Casimir inequalities for a spin-½ Heisenberg strip with one site, two triangles and two squares per cell

Each site n ∈ ℤ has a spin Sₙ of length ½ (ħ = 1), and

H = Σₙ [−2 Sₙ·Sₙ₊₁ + 3 (Sₙ·Sₙ₊₂ + Sₙ·Sₙ₊₄)].

Bound the ground-state energy per site, e, in exact rationals by adding angular momenta.

Bounds and percentage ranges are rounded outwards (lower ends down, upper ends up), but a fraction's decimal after ≈ is rounded to the nearest. The gap and percentages come from the printed bounds.

Averaged over n, let x = ⟨Sₙ·Sₙ₊₁⟩, y = ⟨Sₙ·Sₙ₊₂⟩ and z = ⟨Sₙ·Sₙ₊₄⟩, so that e = −2x + 3y + 3z. A block here is two groups of spins, with one coupling inside each and one between them. The pairs in a group of total length A add up to [A(A + 1) − Σs(s + 1)]/2, and groups of lengths A ≥ B have a scalar product in [−B(A + 1), AB]. A block's lowest level is a linear inequality on the means, and a linear program combines these.

Single bonds give x ≤ 1/4, y ≥ −3/4 and z ≥ −3/4, so e ≥ −1/2 − 9/4 − 9/4 = −5.

Blocks of three spins:
- With S₁ + S₃ of length 0 or 1, −2 S₂·(S₁ + S₃) + S₁·S₃ is at least 0 − 3/4 = −3/4 or −1 + 1/4 = −3/4, so −4x + y ≥ −3/4 (the last optimum had −7/4).
- (S₁ + S₃ + S₅)² ≥ 3/4 (spin ½ or more) puts its three pairs' sum at or above (3/4 − 3×3/4)/2, so 2y + z ≥ −3/4 (was −9/4).
- S₅·(S₁ + S₉) ≥ −½×(1 + 1), so z ≥ −1/2 (was −3/4).
Then e = (1/2)(−4x + y) + (5/4)(2y + z) + (7/4)z ≥ −3/8 − 15/16 − 7/8 = −35/16 = −2.1875. An optimal point is x = 5/32, y = −1/8, z = −1/2. Such blocks of four, five or six gain nothing in x, y and z alone.

Bring in the uncoupled p = ⟨Sₙ·Sₙ₊₆⟩ and q = ⟨Sₙ·Sₙ₊₈⟩, which must cancel in the end:
- With S₁ + S₃ + S₇ + S₉ of length 0, 1 or 2, 4 S₅·(S₁ + S₃ + S₇ + S₉) + S₁·S₃ + S₁·S₇ + S₁·S₉ + S₃·S₇ + S₃·S₉ + S₇·S₉ is at least 0 − 3/2 = −3/2, −4 − 1/2 = −9/2 or −6 + 3/2 = −9/2, so 10y + 9z + 2p + q ≥ −9/2.
- With S₁ + S₃ of length 0 or 1, −2 S₉·(S₁ + S₃) + S₁·S₃ is at least 0 − 3/4 = −3/4 or −1 + 1/4 = −3/4, so y − 2p − 2q ≥ −3/4.
- (S₁ + S₅ + S₉)² ≥ 3/4 (spin ½ or more) puts its three pairs' sum at or above (3/4 − 3×3/4)/2, so 2z + q ≥ −3/4.
Then e = (1/2)(−4x + y) + (5/22)(10y + 9z + 2p + q) + (5/22)(y − 2p − 2q) + (1/2)z + (5/22)(2z + q) ≥ −3/8 − 45/44 − 15/88 − 1/4 − 15/88 = −175/88 ≈ −1.9886. An optimal point is x = 31/176, y = −1/22, z = −1/2, p = 9/88, q = 1/4.

All two-group blocks of up to six among nine consecutive spins, with 8 unknowns, give e ≥ −1.9886 from 8 inequalities, a separate certificate that is not printed. The uncoupled p and q were picked with hindsight, by trying subsets of the means in this program's certificate.

From above, take products of blocks in which two groups at full length are coupled to their least total spin. The projection theorem gives the moments, and a bond between blocks has their product. Periods of 1, 2, 3, 4 and 6 sites were searched.
- Single spins, repeated every six sites: point S₁, S₂, S₆ up and S₃, S₄, S₅ down. Then x = (4×1/4 − 2×1/4)/6 = 1/12, y = (−4×1/4 + 2×1/4)/6 = −1/12 and z = (−4×1/4 + 2×1/4)/6 = −1/12, so e ≤ −2/3 ≈ −0.6667.
- Pairs, repeated every four sites: couple S₁ with S₃ to a singlet, so that ⟨S₁·S₃⟩ = −3/4; likewise S₂ with S₄. Then x = 0, y = (−2×3/4 + 2×0)/4 = −3/8 and z = 0, so e ≤ −9/8 = −1.125.
- Up to four spins: nothing lower was found.

Numerically, weighted clusters of 13 spins certify e ≥ −1.743 (4 s), and a matrix-product state of bond dimension 32 certifies e ≤ −1.588 (1 s). The gap between the rational bounds −1.9886 (from all two-group blocks) and −9/8 is 0.864, about 54% of |e| ≈ 1.588. By the numerical bounds, the rational lower bound's own error is 28 to 47% of that gap.

The matrix-product state has x = 0.128, y = −0.080, z = −0.364, p = 0.094 and q = 0.134 (uncertified). Its excess over −175/88, which includes its own error, is the sum of each inequality's slack times its multiplier:

inequality | slack | multiplier | product
−4x + y ≥ −3/4 | 0.158 | 1/2 | 0.079
10y + 9z + 2p + q ≥ −9/2 | 0.746 | 5/22 | 0.170
y − 2p − 2q ≥ −3/4 | 0.214 | 5/22 | 0.049
z ≥ −1/2 | 0.136 | 1/2 | 0.068
2z + q ≥ −3/4 | 0.156 | 5/22 | 0.035

These products, from the rounded means, add up to 0.401.

With coupling J on the y and z bonds, e = −2x + Jy + Jz. Keep to coupled pairs. Other blocks then matter too:
- With S₁ + S₅ of length 0 or 1, −2 S₃·(S₁ + S₅) + S₁·S₅ is at least 0 − 3/4 = −3/4 or −1 + 1/4 = −3/4, so −4y + z ≥ −3/4.

J | optimal x, y, z | e ≥
0 to 1/10 | 1/4, 1/4, 1/4 | −1/2 + (1/2)J
1/10 to 1/2 | 13/64, 1/16, −1/2 | −13/32 − (7/16)J
1/2 to 8 | 5/32, −1/8, −1/2 | −5/16 − (5/8)J